Extinction rate of a population with splitting, pair annihilation and erosion

Each site of an infinite chain is empty (0) or holds a particle (1). Strings of adjacent sites change as follows:
1 → 0 at rate 1
010 → 101 at rate 1
11 → 00 at rate 0.75
10 → 00 and 01 → 00 at rate 0.5 each
Bound the gap α above the empty state: the supremum of the rates at which the mean particle number decays exponentially from every finite start.

Bounds are rounded outwards (lower ones down, upper ones up). Percentages come from the printed bounds.

Let [w] count the occurrences of a pattern w, with * for any site, and let a prime denote the expected rate of change. Empty sites can be eliminated, as in [10] = [1] − [11]. Then
[1]′ = −[1] − 2.5[11] + [111]
[11]′ = −3.75[11] + 2[1*1] − 2.5[111] − [1*11] − [11*1] + 2[1111]
[1*1]′ = [1] − 2[11] − 6[1*1] + 2.5[111] + 2[1**1] − 0.25[1*11] − 0.25[11*1] − 2[1111] − [1**11] + [1*111] − [11**1] + [111*1]
[111]′ = −5.5[111] + [1*11] + [11*1] − 2.5[1111] − 2[11*11] + 2[11111]

Lower bounds. These equations need not close. It is enough to find a combination F, at least a multiple of the particle number, with F′ ≤ −γF in every finite configuration; then α ≥ γ.
- F = [1] has F′ = −[1] − 2.5[11] + [111]. On the configurations 1, 11, 101, 111, 1001, 1011, 1101, 1111, −F′/F is 1.00, 2.25, 1.00, 2.33, 1.00, 1.83, 1.83, 2.38. In general −F′ − F = 1.5[11] + [011] ≥ 0, so α ≥ 1.
- F = 15[1] − 8[11] − 3[1*1] + 4[111] = 8[1] + 3[01] + 3[001] + [010] has F′ = −18[1] − 1.5[11] + 2[1*1] + 5.5[111] − 6[1**1] + 12.75[1*11] + 12.75[11*1] − 20[1111] + 3[1**11] − 3[1*111] + 3[11**1] − 8[11*11] − 3[111*1] + 8[11111]. On the configurations 1, 11, 101, 111, 1001, 1011, 1101, 1111, −F′/F is 1.20, 1.70, 1.26, 1.65, 1.40, 1.38, 1.38, 1.63. In general −F′ − 1.2F = 0.8[11] + 1.6[111] + 2.15[0011] + 3[1001] + 5.15[1100] + 0.5[1111] + 3[00011] + 3[01001] + 1.6[01010] + 0.4[11011] ≥ 0, so α ≥ 1.2.

Upper bounds. Ending the process once its particles span more than 3 sites only speeds the decay. The shapes 1, 11, 101, 111 then have the generator G = [[−3,0,1,0], [3,−3.75,0,0], [4,0,−6,0], [1.5,3,1,−5.5]]. The vector f = (2, 3, 2, 4) has −Gf = (4, 5.25, 4, 8) ≤ 2.00f, so α ≤ 2.00. Widths 2, 4, 6, 9, 12 with f optimized give 3.00, 1.52, 1.330, 1.2973, 1.29408 (the last in 3 s).

An F with F′ ≥ −γF likewise gives α ≤ γ. Linear programs over the patterns up to each length, verified in integers, give:
length | α ≥ | α ≤ | seconds
1 | 1.00 | 2.50 | 0.2
2 | 1.00 | 1.85 | 0.2
3 | 1.217 | 1.58 | 0.2
4 | 1.255 | 1.41 | 0.2
5 | 1.2892 | 1.341 | 0.3
6 | 1.2930 | 1.314 | 0.7
8 | 1.29373 | 1.2975 | 15

So 1.29373 ≤ α ≤ 1.29408, a width of 0.027% of the upper bound. Counts of single sites reach 77% of the upper bound.